Bounds on the spin states of ions of spin 1 and 3/2 joined by a ligand at 90°

The cluster has seven orbitals and nine electrons, with model parameters in eV:
- ion A: orbitals d₁ and d₂ at ε = −2; U = 3, J = 0.5
- ligand L: orbitals x and y at ε = −6; U = 4, J = 1.2
- ion B: orbitals d₁, d₂ and d₃ at ε = −4; U = 3, J = 0.5
Each atom has Σ εᵢnᵢ + U Σ nᵢ↑nᵢ↓, plus Kanamori's (U − 5J/2)nᵢnⱼ − 2J Sᵢ·Sⱼ + J(c†ᵢ↑c†ᵢ↓cⱼ↓cⱼ↑ + h.c.) for each pair of its orbitals. The hopping −t Σσ (c†ᵢσ cⱼσ + h.c.) has t = 0.85 for A(d₁)–L(x), A(d₁)–L(y) and B(d₁)–L(y); t = −0.85 for B(d₁)–L(x).

E(S) is this finite model's lowest energy with total spin S, measured from −22 eV, the rounded minimum without hopping. Which spin is lowest, and how much of the Hilbert space does a proof need?

Bounds are rounded outwards (lower ones down, upper ones up, after a tiny safety margin that can shift even round values). Unless stated otherwise, differences and percentages come from the printed numbers, and those marked ≤ are rounded up.

Write n(s) for an atom with n electrons and spin s. The atomic multiplets used below are
- A: 1(1/2) at −2; 2(1) at −2.5; 2(0) at −1.5; 3(1/2) at 0.5
- L: 2(1) at −11.6; 2(0) at −9.2 and −6.8; 3(1/2) at −12; 4(0) at −12
- B: 2(1) at −6.5; 3(3/2) at −7.5; 3(1/2) at −6; 4(1) at −4.5; 4(0) at −3.5

Sort the states of spin S into classes by the multiplet on each atom. If a state's parts have lengths xₖ, then ⟨H⟩ ≥ Σ fₖxₖ² − 2Σ τₖₗxₖxₗ, where fₖ is class k's atomic energy and τₖₗ, for l < k, is the norm of the hopping between two classes. So this comparison matrix's lowest eigenvalue bounds E(S) from below. H also conserves the parity of the electron count in each of {A(d₁), L(x), L(y), B(d₁)}, A(d₂), B(d₂) and B(d₃), so each parity sector can have its own matrix, and E(S) is at least the least of their bounds. Numerically a lowest state lies in (even, odd, odd, odd) for S = 1/2, 3/2 and 5/2. There the matrix has 19 classes for S = 1/2, 14 classes for S = 3/2 and four classes for S = 5/2, of which the table lists the main ones.

class | A L B | f | τ to earlier rows, S = 1/2 | τ to earlier rows, S = 3/2 | τ to earlier rows, S = 5/2 | x² at the bound, S = 5/2 | true weight
1 | 2(1) 4(0) 3(3/2) | 0 | – | – | – | 0.795 | 0.795
2 | 2(0) 4(0) 3(3/2) | 1 | no such state | – | no such state | – | –
3 | 2(1) 4(0) 3(1/2) | 1.5 | – | – | no such state | – | –
4 | 2(0) 4(0) 3(1/2) | 2.5 | – | no such state | no such state | – | –
5 | 2(1) 3(1/2) 4(1) | 3 | 1.20 to 1, 1.20 to 3 | 1.20 to 1, 1.20 to 3 | 1.20 to 1 | 0.097 | 0.097
6 | 3(1/2) 3(1/2) 3(3/2) | 3 | 1.20 to 1 | 1.20 to 1, 1.20 to 2 | 1.20 to 1 | 0.097 | 0.097
7 | 1(1/2) 4(0) 4(1) | 3.5 | 1.47 to 5 | 1.47 to 5 | no such state | – | –
8 | 2(0) 3(1/2) 4(1) | 4 | 1.20 to 4, 0.850 to 7 | 1.20 to 2, 0.850 to 7 | no such state | – | –
9 | 2(1) 3(1/2) 4(0) | 4 | 1.20 to 3 | 1.20 to 3 | no such state | – | –
10 | 3(1/2) 4(0) 2(1) | 4 | 1.39 to 6 | 1.39 to 6 | no such state | – | –
11 | 3(1/2) 3(1/2) 3(1/2) | 4.5 | 1.20 to 3, 1.20 to 4, 0.981 to 10 | 1.20 to 3, 0.981 to 10 | no such state | – | –
12 | 3(1/2) 2(1) 4(1) | 6.4 | 1.20 to 5, 0.694 to 6, 1.04 to 8, 1.20 to 11 | 1.20 to 5, 1.20 to 6, 1.04 to 8, 0.981 to 11 | 1.20 to 5, 1.20 to 6 | 0.011 | 0.011
13 | 3(1/2) 2(0) 4(1) | 8.8 | 1.04 to 5, 0.981 to 6, 0.601 to 8, 0.694 to 11 | 1.04 to 5, 0.981 to 6, 0.601 to 8, 0.694 to 11 | no such state | – | –
14 | 3(1/2) 2(0) 4(1) | 11.2 | 1.04 to 5, 0.981 to 6, 0.601 to 8, 0.694 to 11 | 1.04 to 5, 0.981 to 6, 0.601 to 8, 0.694 to 11 | no such state | – | –

With their entries unrounded, the whole matrices' lowest eigenvalues are at least −1.22722, −1.34236 and −0.83994. Next, keep all states below a cut in f. Alone they give an upper bound. Keeping their coupling to the rest, whose own block is replaced by floors from its comparison matrix, gives a lower bound. For S = 5/2 the cuts keep 1, 1, 11 and 21 of 21 states. The last row is a verified diagonalization, and the others took 1.6 s in all.

method | E(1/2) | E(3/2) | E(5/2)
classes by charge alone | ≥ −1.8217 | ≥ −1.8155 | ≥ −0.8729
classes by multiplet | ≥ −1.7836 | ≥ −1.7650 | ≥ −0.8729
classes by multiplet and parity | ≥ −1.2273 | ≥ −1.3424 | ≥ −0.8400
cut at 1 eV | [−1.228, 0.001] | [−1.343, 0.001] | [−0.840, 0.001]
cut at 3 eV | [−1.228, 0.001] | [−1.343, 0.001] | [−0.840, 0.001]
cut at 6 eV | [−0.8274, −0.7671] | [−0.8322, −0.7671] | [−0.8400, −0.7671]
cut at 10 eV | [−0.8274, −0.8273] | [−0.8322, −0.8321] | [−0.8400, −0.8399]
all states | [−0.82731, −0.82730] | [−0.83212, −0.83211] | [−0.83994, −0.83993]

For S = 5/2 the multiplet bound in the sector shown is tight to 10⁻⁶ eV before rounding. The ground state is a sextet, and the quartet is 7.81 to 7.83 meV higher. Given its upper bound, the rows down to the cut at 6 eV already exclude the other spins shown. Comparing the bounds by multiplet and parity with each other would wrongly favour S = 3/2. Successive intervals from S = 1/2 are in the ratio 1 : 1.63, where a Heisenberg coupling gives 1 : 5/3 and pure double exchange gives equal ones.

With every hopping scaled, the bound by multiplet and parity and a numerical eigenvector give these brackets.

factor | E(1/2) | E(3/2) | E(5/2) | width/|E(5/2)|
0.25 | [−0.0612, −0.0594] | [−0.0624, −0.0595] | [−0.05959, −0.05958] | ≤0.02%
0.5 | [−0.258, −0.230] | [−0.275, −0.230] | [−0.23139, −0.23138] | ≤0.01%
1.5 | [−2.993, −1.643] | [−3.036, −1.657] | [−1.67863, −1.67862] | ≤0.01%
2 | [−5.297, −2.732] | [−4.963, −2.890] | [−2.64628, −2.64627] | ≤0.01%